Anticommuting sets for the Majorana–Hubbard model on a graph of six sites and nine bonds

The γᵢ are Hermitian, with γᵢγⱼ + γⱼγᵢ = 2δᵢⱼ, and act on 8 states, of both fermion parities. A string is a Hermitian product such as iγ₁γ₂, and squares to 1. Enclose the lowest eigenvalue E₀ of
  (a) H = −iγ₁γ₂ + 3iγ₂γ₃ + 3iγ₂γ₄ + 3iγ₂γ₅ + 3iγ₂γ₆ + 3iγ₃γ₄ + 3iγ₃γ₆ + 3iγ₄γ₅ + 3iγ₅γ₆ + γ₃γ₄γ₅γ₆
  (b) H = iγ₁γ₂ + iγ₂γ₃ + iγ₂γ₄ + iγ₂γ₅ + iγ₂γ₆ + iγ₃γ₄ + iγ₃γ₆ + iγ₄γ₅ + iγ₅γ₆ + 2γ₃γ₄γ₅γ₆

Bounds are rounded outwards (lower ones down, upper ones up). Percentages come from the rounded numbers as printed.

(a) Giving each term its own lowest eigenvalue, E₀ ≥ −26. These terms anticommute:
  iγ₁γ₂ with iγ₂γ₃, iγ₂γ₄, iγ₂γ₅, iγ₂γ₆
  iγ₂γ₃ with iγ₂γ₄, iγ₂γ₅, iγ₂γ₆, iγ₃γ₄, iγ₃γ₆, γ₃γ₄γ₅γ₆
  iγ₂γ₄ with iγ₂γ₅, iγ₂γ₆, iγ₃γ₄, iγ₄γ₅, γ₃γ₄γ₅γ₆
  iγ₂γ₅ with iγ₂γ₆, iγ₄γ₅, iγ₅γ₆, γ₃γ₄γ₅γ₆
  iγ₂γ₆ with iγ₃γ₆, iγ₅γ₆, γ₃γ₄γ₅γ₆
  iγ₃γ₄ with iγ₃γ₆, iγ₄γ₅
  iγ₃γ₆ with iγ₅γ₆
  iγ₄γ₅ with iγ₅γ₆
A sum Σ aP of mutually anticommuting strings squares to Σ a², so it is at least −√(Σ a²). Splitting the terms into such groups,
  3iγ₂γ₃ + 3iγ₂γ₄ + 3iγ₂γ₅ + 3iγ₂γ₆ + γ₃γ₄γ₅γ₆ ≥ −√(9 + 9 + 9 + 9 + 1) = −√37
  3iγ₃γ₄ + 3iγ₄γ₅ ≥ −√(9 + 9) = −3√2
  3iγ₃γ₆ + 3iγ₅γ₆ ≥ −√(9 + 9) = −3√2
  −iγ₁γ₂ ≥ −1
and E₀ ≥ −1 − 6√2 − √37 ≥ −15.5681.

Putting a = ⟨P⟩ gives Σ⟨P⟩² ≤ 1 on any such set. These inequalities can be added with weights, even where the sets overlap. The weighted sets
  1 × {iγ₂γ₄, iγ₃γ₄, iγ₄γ₅}
  1 × {iγ₁γ₂, iγ₂γ₃, iγ₂γ₄, iγ₂γ₅, iγ₂γ₆}
  1 × {iγ₂γ₃, iγ₃γ₄, iγ₃γ₆}
  1 × {iγ₂γ₅, iγ₄γ₅, iγ₅γ₆}
  1 × {iγ₂γ₆, iγ₃γ₆, iγ₅γ₆}
  1 × {iγ₂γ₃, iγ₂γ₄, iγ₂γ₅, iγ₂γ₆, γ₃γ₄γ₅γ₆}
add up to ⟨iγ₁γ₂⟩² + 3⟨iγ₂γ₃⟩² + 3⟨iγ₂γ₄⟩² + 3⟨iγ₂γ₅⟩² + 3⟨iγ₂γ₆⟩² + 2⟨iγ₃γ₄⟩² + 2⟨iγ₃γ₆⟩² + 2⟨iγ₄γ₅⟩² + 2⟨iγ₅γ₆⟩² + ⟨γ₃γ₄γ₅γ₆⟩² ≤ 6. By Cauchy–Schwarz, with each squared coupling divided by its coefficient in that sum,
  ⟨H⟩² ≤ 6·(1 + 9/3 + 9/3 + 9/3 + 9/3 + 9/2 + 9/2 + 9/2 + 9/2 + 1) = 192,
so E₀ ≥ −8√3 ≥ −13.8565.

For an upper bound, start from the state with iγ₁γ₂ = 1, iγ₄γ₅ = iγ₃γ₆ = −1. With c = cos θ and s = sin θ, U = exp(iθG/2) has U†PU = cP + i·sPG if P anticommutes with G. Apply U in turn for
  G = iγ₄γ₆, c₁ = 21/29, s₁ = −20/29
  G = iγ₂γ₃, c₂ = 4/5, s₂ = −3/5
  G = iγ₂γ₆, c₃ = 15/17, s₃ = 8/17
Only products of the fixed strings have nonzero means in the starting state, so ⟨iγ₁γ₂⟩ = c₂c₃ = 12/17, ⟨iγ₂γ₃⟩ = −c₁c₂s₃ = −672/2465, ⟨iγ₂γ₄⟩ = −s₁s₂c₃ = −180/493, ⟨iγ₂γ₅⟩ = s₁s₃ = −160/493, ⟨iγ₂γ₆⟩ = c₁s₂ = −63/145, ⟨iγ₃γ₄⟩ = s₁c₂ = −16/29, ⟨iγ₃γ₆⟩ = −c₁c₂c₃ = −252/493, ⟨iγ₄γ₅⟩ = −c₁ = −21/29, ⟨iγ₅γ₆⟩ = s₁c₃ = −300/493, ⟨γ₃γ₄γ₅γ₆⟩ = −c₂c₃ = −12/17. This gives ⟨H⟩ = −12/17 + 3·(−672/2465) + 3·(−180/493) + 3·(−160/493) + 3·(−63/145) + 3·(−16/29) + 3·(−252/493) + 3·(−21/29) + 3·(−300/493) − 12/17 ≤ −12.7886.

Hence −13.8565 ≤ E₀ ≤ −12.7886, a gap of 8.4% of the trial energy's depth below the spectrum's mean (at 0). Numerically (uncertified) E₀ ≈ −12.9012, so the lower bound has 89% of the slack. In the numerical ground state the sets have Σ⟨P⟩² ≈ 0.99, 1.00, 0.75, 0.99, 0.75, 1.00. Equality in the bound would need, among other things, ⟨iγ₃γ₆⟩ ≈ −0.65, ⟨iγ₂γ₃⟩ ≈ −0.43 and ⟨iγ₂γ₄⟩ ≈ −0.43, where that state has −0.51, −0.35 and −0.35.

(b) Term by term, E₀ ≥ −11. Grouping the terms,
  iγ₂γ₃ + iγ₂γ₄ + iγ₂γ₅ + iγ₂γ₆ + 2γ₃γ₄γ₅γ₆ ≥ −√(1 + 1 + 1 + 1 + 4) = −2√2
  iγ₃γ₄ + iγ₄γ₅ ≥ −√(1 + 1) = −√2
  iγ₃γ₆ + iγ₅γ₆ ≥ −√(1 + 1) = −√2
  iγ₁γ₂ ≥ −1
and E₀ ≥ −1 − 4√2 ≥ −6.6569.

The weighted sets
  2 × {iγ₂γ₄, iγ₃γ₄, iγ₄γ₅}
  3 × {iγ₁γ₂, iγ₂γ₃, iγ₂γ₄, iγ₂γ₅, iγ₂γ₆}
  2 × {iγ₂γ₃, iγ₃γ₄, iγ₃γ₆}
  2 × {iγ₂γ₅, iγ₄γ₅, iγ₅γ₆}
  2 × {iγ₂γ₆, iγ₃γ₆, iγ₅γ₆}
  6 × {iγ₂γ₃, iγ₂γ₄, iγ₂γ₅, iγ₂γ₆, γ₃γ₄γ₅γ₆}
add up to 3⟨iγ₁γ₂⟩² + 11⟨iγ₂γ₃⟩² + 11⟨iγ₂γ₄⟩² + 11⟨iγ₂γ₅⟩² + 11⟨iγ₂γ₆⟩² + 4⟨iγ₃γ₄⟩² + 4⟨iγ₃γ₆⟩² + 4⟨iγ₄γ₅⟩² + 4⟨iγ₅γ₆⟩² + 6⟨γ₃γ₄γ₅γ₆⟩² ≤ 17. By Cauchy–Schwarz,
  ⟨H⟩² ≤ 17·(1/3 + 1/11 + 1/11 + 1/11 + 1/11 + 1/4 + 1/4 + 1/4 + 1/4 + 4/6) = 442/11,
so E₀ ≥ −6.3390.

For an upper bound, start from the state with iγ₁γ₂ = iγ₄γ₅ = iγ₃γ₆ = −1. Apply U in turn for
  G = iγ₄γ₆, c₁ = 21/29, s₁ = −20/29
  G = iγ₂γ₃, c₂ = 24/25, s₂ = −7/25
  G = iγ₂γ₆, c₃ = 24/25, s₃ = 7/25
Then ⟨iγ₁γ₂⟩ = ⟨γ₃γ₄γ₅γ₆⟩ = −c₂c₃ = −576/625, ⟨iγ₂γ₃⟩ = −c₁c₂s₃ = −3528/18125, ⟨iγ₂γ₄⟩ = −s₁s₂c₃ = −672/3625, ⟨iγ₂γ₅⟩ = s₁s₃ = −28/145, ⟨iγ₂γ₆⟩ = c₁s₂ = −147/725, ⟨iγ₃γ₄⟩ = s₁c₂ = −96/145, ⟨iγ₃γ₆⟩ = −c₁c₂c₃ = −12096/18125, ⟨iγ₄γ₅⟩ = −c₁ = −21/29, ⟨iγ₅γ₆⟩ = s₁c₃ = −96/145. This gives ⟨H⟩ = −576/625 − 3528/18125 − 672/3625 − 28/145 − 147/725 − 96/145 − 12096/18125 − 21/29 − 96/145 + 2·(−576/625) ≤ −6.2563.

Hence −6.3390 ≤ E₀ ≤ −6.2563, a gap of 1.3% of the trial energy's depth below the spectrum's mean (at 0). Numerically E₀ ≈ −6.2604, so the lower bound has 95% of the slack. In the ground state the sets have Σ⟨P⟩² ≈ 1.00, 1.00, 0.91, 1.00, 0.91, 1.00. Equality in the bound would need, among other things, ⟨iγ₂γ₃⟩ ≈ −0.24, ⟨iγ₂γ₄⟩ ≈ −0.24 and ⟨iγ₂γ₅⟩ ≈ −0.24, where that state has −0.21, −0.21 and −0.21.